The mixture A₅B₂C in a three-dimensional trap, with Gaussian forces

Five bosons A of mass 3, two bosons B of mass 1 and one particle C of mass 6 move in ℝ³, each with p²/2m + ½mx² (ħ = ω = 1). A pair at distance r has V = 0.5 exp(−r²/2.25) for AA, V = 2 exp(−r²/2.25) for AB, V = −2 exp(−r²/2.25) for AC, V = −0.5 exp(−r²/2.25) for BB and V = −2 exp(−r²/2.25) for BC. E is the ground-state energy.

Bounds, including those on the pairs' levels, are rounded outwards (lower ones down, upper ones up). The gap and percentages come from the printed numbers.

The total mass is 15 + 2 + 6 = 23. Post's identity makes H − 3/2 a sum of pair terms ½wp² + ½kr² + V, with k = mm′/23 and w = (m + m′)²/(23mm′). Bazley's projection certifies their levels.
pair | number | k | w | √(wk) | first order | level ≥
AA | 10 | 9/23 | 4/23 | 0.26087 | 0.3913 + 0.3388 | 0.7092
AB | 10 | 3/23 | 16/69 | 0.1739 | 0.2609 + 0.9951 | 0.7208
AC | 5 | 18/23 | 9/46 | 0.3913 | 0.5870 − 1.4801 | −0.9932
BB | 1 | 1/23 | 4/23 | 0.08696 | 0.1304 − 0.1926 | −0.1297
BC | 2 | 6/23 | 49/138 | 0.3043 | 0.4565 − 1.0688 | −0.8525
So E ≥ 1.5 + 10 × 0.7092 + 10 × 0.7208 − 5 × 0.9932 − 0.1297 − 2 × 0.8525 = 8.9993.

The internal kinetic energy of A₅ and B₂ can be reshared, since any normalized mix of pᵢ − P/N, pⱼ − P′/N′ and two species' relative momentum is conjugate to r, with P and P′ their total momenta. A share s from N bosons of total mass M gives like pairs w = 4s/M, and n unlike pairs √w = Σ√(s(N − 1)²/Mn) + √((M + M′)²/23MM′n). A gives 0.279 (was 15/23) to AA, 0.047 (was 2/23) to AB and 0.674 (was 6/23) to AC; B gives 0.183 (was 15/23) to AB, 0.181 (was 2/23) to BB and 0.636 (was 6/23) to BC (0.61 s to optimize).
pair | w, rounded down | √(wk) | first order | level ≥
AA | 0.279 × 4/15 ≥ 0.074400 | 0.1706 | 0.2559 + 0.3833 | 0.6168
AB | [√(0.047 × 8/75) + √(0.183 × 1/20) + √(289/6900)]² ≥ 0.13772 | 0.1340 | 0.2010 + 1.1376 | 0.6784
AC | [√(0.674 × 16/75) + √(49/1150)]² ≥ 0.34294 | 0.51806 | 0.7771 − 1.3584 | −0.6893
BB | 0.181 × 2 ≥ 0.36200 | 0.12546 | 0.1882 − 0.1450 | −0.0062
BC | [√(0.636 × 1/4) + √(8/69)]² ≥ 0.54649 | 0.3776 | 0.5664 − 0.9494 | −0.6140
Now E ≥ 1.5 + 10 × 0.6168 + 10 × 0.6784 − 5 × 0.6893 − 0.0062 − 2 × 0.6140 = 9.7713.

From above take exp(−½Σar²), with a = 0.32 for AA, −0.0092 for AB, 1.2 for AC, 0.12 for BB and 0.35 for BC. A pair has ⟨r²⟩ = (3/2)R and ⟨exp(−r²/2.25)⟩ = (1 + R/2.25)^(−3/2), where R is its resistance in a network of conductances a. Modes within A have stiffness 5 × 0.32 − 2 × 0.0092 + 1 × 1.2 = 2.7816 and within B have stiffness −5 × 0.0092 + 2 × 0.12 + 1 × 0.35 = 0.544. Energies are rounded up.
pair | R | (3/4)a(1/m + 1/m′) | (3/4)kR | ⟨V⟩ | all such pairs
AA | 2/2.7816 ≈ 0.7190 | 0.1600 | 0.2111 | 0.3299 | 7.0100
AB | (4/5)/2.7816 + (1/2)/0.544 + 1/0.5349 ≈ 3.076 | −0.0092 | 0.3010 | 0.5492 | 8.4100
AC | (4/5)/2.7816 + 1/5.894 ≈ 0.45727 | 0.4500 | 0.2684 | −1.5153 | −3.9845
BB | 2/0.544 ≈ 3.676 | 0.1800 | 0.1199 | −0.1169 | 0.1830
BC | (1/2)/0.544 + 1/0.6066 ≈ 2.5677 | 0.3063 | 0.5024 | −0.6383 | 0.3408
With the centre of mass, E ≤ 13.4593.

So 9.7713 ≤ E ≤ 13.4593. The gap 3.6880 is 21% of the trial state's Σ|⟨V⟩| = 17.8, and resharing closed 17% of Post's. Gaussians of the unrounded widths overshoot the reshared levels by totals of 0.0181 for AA, 2.0538 for AB, 0.0244 for AC, 0.0830 for BB and 1.2754 for BC, leaving 0.2333 for the trial state's extra kinetic energy and rounding. Whether E is above the free 12 stays open.

Changing only AB gives:
V for AB | A's share to AB | Post | reshared | upper
−2 exp(−r²/2.25) | 0.457 | −9.146 | −7.843 | −7.743
exp(−r²/2.25) | 0.033 | 7.687 | 8.531 | 10.111
4 exp(−r²/2.25) | 0.059 | 10.269 | 10.986 | 17.803